Ising model on the cubic lattice of linked octahedra, with J₁, J₂, J₃, J₄, J₅ and J₆′

The infinite cubic lattice of linked octahedra consists of the integer points (x, y, z) with exactly two coordinates divisible by 3, with metric R² = x² + y² + z². Each site has a spin σ = ±1, and H = Σ J σᵢσⱼ, counting each pair once, with couplings labelled by symmetry class.

class | R² | example | pairs per site
1 | 1 | (1,0,0) to (2,0,0) | 1/2
2 | 2 | (1,0,0) to (0,1,0) | 2
3 | 4 | (−1,0,0) to (1,0,0) | 1/2
4 | 5 | (2,0,0) to (0,1,0) | 4
5 | 8 | (2,0,0) to (0,2,0) | 2
6′ | 9 | (−2,0,0) to (1,0,0) | 1

Bound the ground-state energy per site, E₀, for (J₁, J₂, J₃, J₄, J₅, J₆′) = (−3, 1, 1, 1, 1, 1), (10, 7, 2, −1, −3, −2), (12, 13, 6, −8, −10, 12) and (3, 1, 1, 1, −1, −1).

With spatial averages C = ⟨σᵢσⱼ⟩, the energy per site is E = (1/2)J₁C₁ + 2J₂C₂ + (1/2)J₃C₃ + 4J₄C₄ + 2J₅C₅ + J₆′C₆′. An inequality that holds in every state of a small cluster can be averaged over all the cluster's symmetry images. That makes it a linear constraint on these moments in any configuration, periodic or not. Below, a, b, c, … are the values on a cluster's sites, in order, and brackets give the classes of their pairs. Each step adds a constraint that the last optimum violates, and minimizes E again. The steps were picked from a wider search, with the final certificate known.

For (−3, 1, 1, 1, 1, 1), E = −(3/2)C₁ + 2C₂ + (1/2)C₃ + 4C₄ + 2C₅ + C₆′. Term by term, E ≥ −11 at the moments (C₁, C₂, C₃, C₄, C₅, C₆′) = (1, −1, −1, −1, −1, −1).
On the triangle a (2,0,0), b (0,2,0), c (0,0,1) [ac, bc in class 4; ab in 5], ⟨(a+b+c)²⟩ = 3 + 4C₄ + 2C₅ ≥ 1, as the sum is odd, so L₁ = 1 + 2C₄ + C₅ ≥ 0. It was −2 at the last optimum; now linear programming gives E ≥ −7 at (1, −1, −1, −1, 1, −1).
On the equilateral triangle a (1,0,0), b (0,1,0), c (0,0,1) [all pairs in class 2], (a+b+c)² ≥ 1 gives L₂ = 1 + 3C₂ ≥ 0. It was −2; now E ≥ −17/3 at (1, −1/3, −1, −1, 1, −1).
On (1,0,0), (2,0,0), (0,1,0) [ab in 1; ac in 2; bc in 4], (b+c−a)² ≥ 1 gives L₃ = 1 − C₁ − C₂ + C₄ ≥ 0. It was −2/3, but (1, −1/3, −1, −1/3, −1/3, −1) still reaches −17/3.
On (−2,0,0), (1,0,0), (0,2,0) [bc in 4; ac in 5; ab in 6′], (a+b+c)² ≥ 1 gives L₄ = 1 + C₄ + C₅ + C₆′ ≥ 0. It was −2/3; now E ≥ −5 at (1, −1/3, −1, −1/3, −1/3, −1/3).
On (−1,0,0), (1,0,0), (0,2,0) [ab in 3; ac, bc in 4], (a+b+c)² ≥ 1 gives L₅ = 1 + C₃ + 2C₄ ≥ 0. It was −2/3; now E ≥ −14/3 at (1, −1/3, −1, 0, −1, 0).
On (1,0,0), (2,0,0), (0,2,0) [ab in 1; ac in 4; bc in 5], (b+c−a)² ≥ 1 gives L₆ = 1 − C₁ − C₄ + C₅ ≥ 0. It was −1, but (1, −1/3, −1/3, −1/3, −1/3, −1/3) still reaches −14/3.
On a (0,−2,0), b (−2,0,0), c (1,0,0), d (0,1,0), e (0,0,1) [cd, ce, de in 2; ac, ae, bd, be in 4; ab in 5; ad, bc in 6′], ⟨(a+b+c+d+e)²⟩ = 5 + 6C₂ + 8C₄ + 2C₅ + 4C₆′ ≥ 1, so L₇ = 2 + 3C₂ + 4C₄ + C₅ + 2C₆′ ≥ 0. It was −4/3; now E ≥ −4 at (1, −1/3, −1/3, −1/3, −1/3, 1/3).
On (−1,0,0), (1,0,0), (2,0,0) [bc in 1; ab in 3; ac in 6′], (a+b−c)² ≥ 1 gives L₈ = 1 − C₁ + C₃ − C₆′ ≥ 0. It was −2/3; now E ≥ −11/3 at (1, −1/3, 1/3, −1/3, −1/3, 1/3).
The certificate is E + 11/3 = (2/3)L₁ + (1/4)L₃ + (7/12)L₆ + (3/4)L₇ + (1/2)L₈ + (1/6)(1 − C₁), in which no term is negative. From above, a search of periodic cells suggests σ = −1 only at (0,0,−1), (1,0,0), (2,0,0), (0,0,1), (0,0,2), (0,0,4), with periods (3,3,0), (3,0,3), (0,3,3) (12-site cell). Per cell 0 of 6, 16 of 24, 2 of 6, 32 of 48, 16 of 24 and 4 of 12 pairs are antiparallel, which matches the optimum, so E₀ = −11/3.
Relative to the ordering energy (a uniformly random configuration’s energy minus this one’s), 11/3, the gap went 200%, 91%, 55%, 55%, 36%, 27%, 27%, 9.1%, 0, and dropping one constraint reopens it to 20% (L₁), 3.0% (L₃), 14% (L₆), 27% (L₇) or 9.1% (L₈). For general couplings the multipliers are (2J₂ − 2J₃ + 4J₄ + 2J₅ − 4J₆′)/3 on L₁, (3J₃ + 6J₆′ − 8J₂)/4 on L₃, (5J₃ + 16J₅ + 10J₆′ − 8J₂ − 16J₄)/12 on L₆, (J₃ + 2J₆′)/4 on L₇, J₃/2 on L₈ and (16J₂ + 8J₄ − 3J₁ − 10J₃ − 8J₅ − 14J₆′)/6 on (1 − C₁). Varying J₄ alone, the proof holds for 7/8 ≤ J₄ ≤ 23/16.

For (10, 7, 2, −1, −3, −2), E = 5C₁ + 14C₂ + C₃ − 4C₄ − 6C₅ − 2C₆′. With L₁ to L₈, E ≥ −68/3 at (−1, −1/3, −1, 1, 1, 1).
On the sites of L₆, (a+b−c)² ≥ 1 gives L₉ = 1 + C₁ − C₄ − C₅ ≥ 0. It was −2; now E ≥ −40/3 at (−1/3, −1/3, −1/3, −1/3, 1, 1).
On the sites of L₄, (b+c−a)² ≥ 1 gives L₁₀ = 1 + C₄ − C₅ − C₆′ ≥ 0. It was −4/3; now E ≥ −38/3 at (−1, −1/3, −1, 0, 0, 1).
On (−1,0,0), (1,0,0), (0,1,0) [ac, bc in 2; ab in 3], (a+b+c)² ≥ 1 gives L₁₁ = 1 + 2C₂ + C₃ ≥ 0. It was −2/3; now E ≥ −12 at (−1, −1/3, −1/3, 0, 0, 1).
On (−2,0,0), (1,0,0), (0,1,0) [bc in 2; ac in 4; ab in 6′], (b+c−a)² ≥ 1 gives L₁₂ = 1 + C₂ − C₄ − C₆′ ≥ 0. It was −1/3; now E ≥ −106/9 at (−1, −1/3, −1/3, −1/9, 1/9, 7/9).
On the sites of L₈, (b+c−a)² ≥ 1 gives L₁₃ = 1 + C₁ − C₃ − C₆′ ≥ 0. It was −4/9; now E ≥ −35/3 at (−2/3, −1/3, −1/3, 0, 1/3, 2/3).
On a (0,−1,0), b (−1,0,0), c (1,0,0), d (0,1,0), e (0,0,1) [ab, ac, ae, bd, be, cd, ce, de in 2; ad, bc in 3], ⟨(a+b+c+d+e)²⟩ = 5 + 16C₂ + 4C₃ ≥ 1, so L₁₄ = 1 + 4C₂ + C₃ ≥ 0. It was −2/3; now E ≥ −65/6 at (−1/6, −1/3, 1/3, 1/6, 2/3, 1/2).
On a (−2,0,0), b (1,0,0), c (0,1,0), d (0,2,0), e (0,0,1) [cd in 1; bc, be, ce in 2; ac, ae, bd, de in 4; ad in 5; ab in 6′], ⟨(b+c+d+e−a)²⟩ = 5 + 2C₁ + 6C₂ − 2C₅ − 2C₆′ ≥ 1, so L₁₅ = 2 + C₁ + 3C₂ − C₅ − C₆′ ≥ 0. It was −1/3; now E ≥ −32/3 at (1/3, −1/3, 1/3, 1/3, 1, 1/3).
On a (0,0,−1), b (0,−1,0), c (−1,0,0), d (1,0,0), e (2,0,0), f (0,1,0), g (0,0,1) [de in 1; ab, ac, ad, af, bc, bd, bg, cf, cg, df, dg, fg in 2; ag, bf, cd in 3; ae, be, ef, eg in 4; ce in 6′], ⟨(a+b+c+d−e+f+g)²⟩ = 7 − 2C₁ + 24C₂ + 6C₃ − 8C₄ − 2C₆′ ≥ 1, so L₁₆ = 3 − C₁ + 12C₂ + 3C₃ − 4C₄ − C₆′ ≥ 0. It was −2; now E ≥ −31/3 at (0, −1/3, 1/3, 0, 1, 0).
The certificate is E + 31/3 = (7/3)L₂ + (25/6)L₉ + (5/6)L₁₀ + (1/2)L₁₄ + L₁₅ + (1/6)L₁₆. Take σ = −1 only where 6y + z ≡ 0, 1, 2, 3, 5, 10 mod 12 (24-site cell). Per cell 6 of 12, 32 of 48, 4 of 12, 48 of 96, 0 of 48 and 12 of 24 pairs are antiparallel, which matches the optimum, so E₀ = −31/3.
Relative to the ordering energy, 31/3, the gap went 119%, 29%, 23%, 16%, 14%, 13%, 4.8%, 3.2%, 0, and dropping one constraint reopens it to 7.3% (L₂), 61% (L₉), 3.2% (L₁₄), 3.2% (L₁₅) or 3.2% (L₁₆). Dropping just L₁₀ costs nothing. As C₁ = −L₂ − (1/6)L₉ − (5/6)L₁₀ + (1/2)L₁₄ + L₁₅ − (1/6)L₁₆, any configuration within ε of E₀ has −ε ≤ C₁ ≤ ε.

For (12, 13, 6, −8, −10, 12), E = 6C₁ + 26C₂ + 3C₃ − 32C₄ − 20C₅ + 12C₆′. With L₁ to L₁₆, E ≥ −178/3 at (1, −1/6, 1, 1, 1, −1).
On (2,0,0), (0,1,0), (0,0,1) [bc in 2; ab, ac in 4], (b+c−a)² ≥ 1 gives L₁₇ = 1 + C₂ − 2C₄ ≥ 0. It was −7/6; now E ≥ −143/3 at (1/3, −1/3, 5/9, 1/3, 1, −1).
On the sites of L₄, (a+b−c)² ≥ 1 gives L₁₈ = 1 − C₄ − C₅ + C₆′ ≥ 0. It was −4/3; now E ≥ −91/3 at (−2/3, −1/3, 1/3, 1/3, 0, −2/3).
The certificate is E + 91/3 = (10/3)L₂ + 7L₉ + L₁₆ + 4L₁₇ + 13L₁₈. Take σ = −1 only where z ≡ 0 mod 2 (12-site cell). Per cell 2 of 6, 16 of 24, 0 of 6, 16 of 48, 0 of 24 and 4 of 12 pairs are antiparallel, and the moments are (1/3, −1/3, 1, 1/3, 1, 1/3), so E₀ = −91/3.
Relative to the ordering energy, 91/3, the gap went 96%, 57%, 0, and dropping one constraint reopens it to 5.5% (L₂), 19% (L₉), 6.6% (L₁₆), 18% (L₁₇) or 57% (L₁₈). The simpler choice of σ = +1 everywhere has moments (1, 1, 1, 1, 1, 1), so the certificate's nonzero terms are L₂ = 4 and L₁₆ = 12, and it lies (10/3)·4 + 12 = 76/3 above the lower bound.

For (3, 1, 1, 1, −1, −1), E = (3/2)C₁ + 2C₂ + (1/2)C₃ + 4C₄ − 2C₅ − C₆′. With L₁ to L₁₈, E ≥ −29/6 at (−1, −1/6, 0, −1/2, 1/2, 0).
On the sites of L₁₇, (a+b+c)² ≥ 1 gives L₁₉ = 1 + C₂ + 2C₄ ≥ 0. It was −1/6; now E ≥ −32/7 at (−1, −1/7, −1/7, −3/7, 3/7, 1/7).
On the sites of L₃, (a+b+c)² ≥ 1 gives L₂₀ = 1 + C₁ + C₂ + C₄ ≥ 0. It was −4/7; now E ≥ −43/10 at (−2/5, −1/5, −1/5, −2/5, 1, −2/5).
On a (0,−1,0), b (−1,0,0), c (1,0,0), d (2,0,0), e (0,1,0) [cd in 1; ab, ac, be, ce in 2; ae, bc in 3; ad, de in 4; bd in 6′], ⟨(a+b+c+d+e)²⟩ = 5 + 2C₁ + 8C₂ + 4C₃ + 4C₄ + 2C₆′ ≥ 1, so L₂₁ = 2 + C₁ + 4C₂ + 2C₃ + 2C₄ + C₆′ ≥ 0. It was −4/5; now E ≥ −17/4 at (−1/2, 0, 0, −1/2, 1, −1/2).
On a (0,−1,0), b (−1,0,0), c (1,0,0), d (2,0,0), e (0,1,0), f (0,0,1) [cd in 1; ab, ac, af, be, bf, ce, cf, ef in 2; ae, bc in 3; ad, de, df in 4; bd in 6′], ⟨(a+b+c+2d+e+f)²⟩ = 9 + 4C₁ + 16C₂ + 4C₃ + 12C₄ + 4C₆′ ≥ 1, so L₂₂ = 2 + C₁ + 4C₂ + C₃ + 3C₄ + C₆′ ≥ 0. It was −1/2; now E ≥ −21/5 at (−3/5, 1/5, 1/5, −3/5, 1, −3/5).
On the sites of L₁₆, ⟨(a+b+c+d+3e+f+g)²⟩ = 15 + 6C₁ + 24C₂ + 6C₃ + 24C₄ + 6C₆′ ≥ 1, so L₂₃ = 7 + 3C₁ + 12C₂ + 3C₃ + 12C₄ + 3C₆′ ≥ 0. It was −4/5; now E ≥ −25/6 at (−2/3, 1/3, 1/3, −2/3, 1, −2/3).
The certificate is E + 25/6 = (3/8)L₅ + (7/8)L₉ + (9/8)L₁₀ + L₁₉ + (1/2)L₂₀ + (1/24)L₂₃. Take σ = −1 only where 2x + 2y + 3z ≡ 0, 1, 2, 3, 5, 10 mod 12 (24-site cell). Per cell 10 of 12, 16 of 48, 4 of 12, 80 of 96, 0 of 48 and 20 of 24 pairs are antiparallel, which matches the optimum, so E₀ = −25/6.
Relative to the ordering energy, 25/6, the gap went 16%, 9.7%, 3.2%, 2.0%, 0.80%, 0, and dropping one constraint reopens it to 12% (L₅), 26% (L₁₀), 4.0% (L₂₀) or 0.80% (L₂₃). Dropping just L₉ or L₁₉ costs nothing. For general couplings the multipliers are (J₁ − 8J₂ + 2J₃ + 8J₄ + 2J₆′)/8 on L₅, (J₁ − 8J₂ − 2J₃ + 8J₄ − 16J₅ + 10J₆′)/8 on L₉, (8J₂ + 2J₃ − J₁ − 8J₄ − 10J₆′)/8 on L₁₀, 4J₄ + 2J₆′ − 2J₂ − J₃ − 2J₅ on L₁₉, (J₁ + 4J₅ − 2J₆′)/2 on L₂₀ and (8J₂ + 2J₃ − J₁ − 8J₄ − 2J₆′)/24 on L₂₃. Varying J₄ alone, the proof holds for 3/4 ≤ J₄ ≤ 9/8. Above 9/8 the structure is beaten by σ = −1 only where x + y + z ≡ 0 mod 2 (12-site cell), with moments (−1, 1, 1, −1, 1, −1).

The searches whose results were kept took 0.04 s, with candidate clusters and inequalities already listed.